A one-dimensional cluster A₄B with contact forces

The real line holds four bosons A of mass 4 and one particle B of mass 5. H = Σpᵢ²/2mᵢ + Σgᵢⱼδ(xᵢ − xⱼ) over ten pairs (ħ = 1), where g(AA) = −1 and g(AB) = −2. Is A₄B stable, and where is the bottom E of its spectrum?

Decimal bounds, including those on the margin of stability, are rounded outwards (lower ones down, upper ones up). Percentages come from the printed bounds.

A pair of reduced mass μ has the cusp exp(−κ|x|), with κ = −μg: κ(AA) = 1 × 2 = 2 and κ(AB) = 2 × 20/9 = 40/9. So A₂ is bound at −½ × 2 × 1 = −1 and AB is bound at −½ × 40/9 × 2 = −40/9.

Hall–Post: the internal kinetic energy is the sum of the pairs' relative ones with weights (mᵢ + mⱼ)/21, and each weight divides that pair's energy. That gives E ≥ −6 × 1/(8/21) − 4 × (40/9)/(3/7) = −6181/108 ≥ −57.2315.

Barta: E is at least the least Hψ/ψ of any positive ψ. The product ψ of the ten cusps cancels every δ, and decays in each gap at the rate a = Σκ of the pairs spanning it. With vᵢ = −∂ᵢ ln ψ/mᵢ, the three orderings up to reflection have
ordering | a | v | Hψ/ψ = −Σ½mv² | probability
AAAAB | 94/9, 152/9, 58/3, 160/9 | −47/18, −29/18, −11/18, 7/18, 32/9 | −2209/162 − 841/162 − 121/162 − 49/162 − 2560/81 = −1390/27 | 0.2720
AAABA | 94/9, 152/9, 58/3, 94/9 | −47/18, −29/18, −11/18, 16/9, 47/18 | −2209/162 − 841/162 − 121/162 − 640/81 − 2209/162 = −370/9 | 0.4630
AABAA | 94/9, 152/9, 152/9, 94/9 | −47/18, −29/18, 0, 29/18, 47/18 | −2209/162 − 841/162 − 841/162 − 2209/162 = −3050/81 | 0.2650
The least value, in AAAAB, proves E ≥ −1390/27 ≥ −51.4815. The probabilities go as 1/Πa, halved for AABAA with no separate mirror image, and averaging with their unrounded values gives E ≤ −2710/63 ≤ −43.0158.

The v need not be a gradient. Squaring ∂ᵢ + mᵢvᵢ proves E ≥ −max Σ½mv² whenever the separation speeds of two neighbours, before and after their exchange, add up to at least −2g: 2 for AA and 4 for AB. The optimum rounds to this, with v reversed and negated in mirror images.
ordering | v | Σ½mv²
AAAAB | −2.5, −1.5, −0.5, 0.5, 3.18 | 43.281
AAABA | −2.64, −1.64, −0.64, 1.59, 2.91 | 43.39405
AABAA | −2.77, −1.77, 0, 1.77, 2.77 | 43.2232
In AAABA, for instance, AA has 2 × 1 = 2, AB has 2.23 + 1.77 = 4 with AABAA and BA has 1.32 + 2.68 = 4 with AAAAB. Hence E ≥ −43.39405.

For an upper bound, let the rate in a gap depend freely on the two groups that it separates: a = 10.8 for A–A₃B, 16.6 for B–A₄, 17.2 for A₂–A₂B and 19.1 for AB–A₃.
ordering | probability, rounded to sum to 1 | v | Σ½mv² | contacts Σga
AAAAB | 0.2950 | −2.7, −1.6, −0.475, 0.625, 3.32 | 48.49 | −10.8 − 17.2 − 19.1 − 33.2 = −80.3
AAABA | 0.4533 | −2.7, −1.6, −0.475, 1.66, 2.7 | 41.62 | −10.8 − 17.2 − 38.2 − 21.6 = −87.8
AABAA | 0.2517 | −2.7, −1.6, 0, 1.6, 2.7 | 39.40 | −10.8 − 34.4 − 34.4 − 10.8 = −90.4
The unrounded entries give E ≤ −43.1551, and sums of 3, 8 and 24 such functions, with identical particles told apart and then symmetrized, give −43.1993, −43.2117 and −43.2162 (6.3 s).

Against E ≤ −43.2162, relative gaps are 32% for Hall–Post, 19% for Barta and 0.23% for the unrounded v, whose bound is −43.3169 (9 ms). Uncertified, the optimum's multipliers (and the trial state) give probability 0.440 (0.448) to AAABA, 0.322 (0.305) to AAAAB and 0.238 (0.247) to AABAA, while ⟨δ⟩ is 5.26 (5.31) for AA and 6.88 (6.82) for AB.

The same bound on the fragments gives thresholds of at least −25.1169 for A + A₃B, at least −13.4905 for A₂ + A₂B, −10 for B + A₄ and −76/9 for AB + A₃. So A₄B is stable, by at least 18.0993, or about 42% of |E|.